7 + 8 unequal charges on the sphere S² with the Riesz repulsion 1/r²

15 classical particles lie on the unit sphere in ℝ³: 7 of kind A with charge q = 1 and 8 of kind B with charge q = 10. A pair at chord distance r has the energy qq′ times 1/r². Enclose the lowest total energy E₀.

Bounds are rounded outwards (lower ones down, upper ones up). Unless stated otherwise, gaps come from the printed bounds, and shares of the gap are rounded so that they add up.

With t = x·y = 1 − r²/2, two unit charges have f(t) = 1/(2 − 2t). The zonal polynomials of S² are P₁ = t, P₂ = (3t² − 1)/2, P₃ = (5t³ − 3t)/2, P₄ = (35t⁴ − 30t² + 3)/8, … By the addition theorem, Σ_ij z_i z_j P_k(t_ij) ≥ 0 for any weights z.

First take z = q. Then any h = Σ c_k P_k ≤ f with c₁, c₂, … ≥ 0 gives E₀ ≥ [7569c₀ − 807h(1)]/2, as Σq = 87 and Σq² = 807. That is the Delsarte–Yudin problem for M = 2523/269 ≈ 9.379 equal particles. If their low multipoles vanished, a particle's partners would have Σ t^j = M⟨t^j⟩ − 1, with the uniform average ⟨t^j⟩, that is −1, 2.1264, −1, 0.8758, −1, … The best h of degree m touches f at the nodes t of their Gauss or Radau rule, with weights w, and proves 403.5 Σ w f. The table uses the unrounded t and w.
m | t (w) | f(t) | lower bound
1 | −0.119 (8.38) | 0.4467 | 1510
2 | −1 (1.98), 0.153 (6.4) | 0.2500, 0.5901 | 1723
3 | −0.680 (3.63), 0.308 (4.75) | 0.2977, 0.7226 | 1821.4
4 | −1 (0.29), −0.628 (3.47), 0.318 (4.62) | 0.2500, 0.3070, 0.7334 | 1826.0

A single h touches f at the same t for all pairs, whatever their charges. Instead give pairs of the kinds a and b their own h_ab = c_ab + Σ G_k[a, b] P_k ≤ f. If the matrices G_k are positive semidefinite, each multipole term T_k = ½ Σ_ij q_i q_j G_k[a_i, a_j] P_k(t_ij) is nonnegative, and E is a constant plus Σ_pairs qq′(f − h_ab) + Σ T_k. A certificate of degree 4, checked in interval arithmetic, is
h_AA = 0.75188 + 1.4744 P₁ + 1.451 P₂ + 1.3793 P₃ + 0.9008 P₄
h_AB = 0.80925 + 1.0696 P₁ + 0.8119 P₂ + 0.4667 P₃ + 0.165 P₄
h_BB = 0.70995 + 0.776 P₁ + 0.4543 P₂ + 0.1712 P₃ + 0.0303 P₄
The G_k pass an exact positivity test, with determinants 9.0×10⁻⁵, 7.7×10⁻⁶, 0.018, 6.9×10⁻⁵. The constant is qq′c_ab for each pair, less ½q² Σ_k G_k[a, a] for each particle:
E₀ ≥ 21 × 0.75188 + 560 × 0.80925 + 2800 × 0.70995 − 3.5 × 5.2055 − 400 × 1.4318 = 1865.89023.

Semidefinite programs give the best certificates. The middle columns are the dual optimum's nearest shell with at least 0.05 partners, as t (partners), and are uncertified.
degree | A around A | A around B | B around B | lower bound | seconds
1 | 0.082 (6) | −0.023 (7) | −0.14 (7) | 1513 | 0.09
2 | 0.439 (5.78) | 0.297 (5.12) | 0.118 (5.41) | 1732 | 0.1
4 | 0.796 (3.37) | 0.574 (2.87) | 0.256 (4.17) | 1866.0 | 0.2
5 | 0.844 (1.42) | 0.6 (3.01) | 0.245 (4.2) | 1871.3 | 0.3
6 | 0.843 (1.14) | 0.609 (2.98) | 0.248 (4.13) | 1873.73 | 0.3
10 | 0.842 (0.12) | 0.634 (2.96) | 0.258 (3.83) | 1879.15 | 0.5
18 | 0.834 (0.13) | 0.633 (2.97) | 0.26 (3.79) | 1879.19 | 1.1

The best of 800 numerical descents (point group C2) has its nearest pairs in these ranges (up to four in a row).
pairs | t (partners) | energy of all such pairs
A around A | 0.86 to 0.85 (0.86), 0.3 (0.57), 0.13 (0.57), −0.05 to −0.12 (1.71) | 18.078
A around B | 0.68 to 0.63 (2.5), 0.46 (0.25), 0.15 to 0.14 (0.75), −0.25 to −0.31 (0.75) | 424.424
B around B | 0.32 to 0.25 (3.5), −0.08 to −0.15 (1), −0.58 (0.25), −0.66 (0.75) | 1440.753
So 1879.19 ≤ E₀ ≤ 1883.26. Relative to the upper bound, the gap is 3.0% with a single h of degree 4, and with matrices 20% at degree 1, 8.0% at 2, 0.92% at 4, 0.64% at 5, 0.51% at 6, 0.22% at 10 and 0.22% at 18.

From unrounded values, the last gap comes from T₂ (16%), T₈ (15%), f − h on AB pairs (15%), f − h on BB pairs (11%) and other terms, each no larger (43% in all). In the degree-18 certificate, the top eigenvectors of G₁, G₂, …, times the charges, weight a B 6.37, 4.83, 3.21, 1.61, 0.26, −0.86, −1.49, −1.67 times as much as an A, against the charge ratio 10.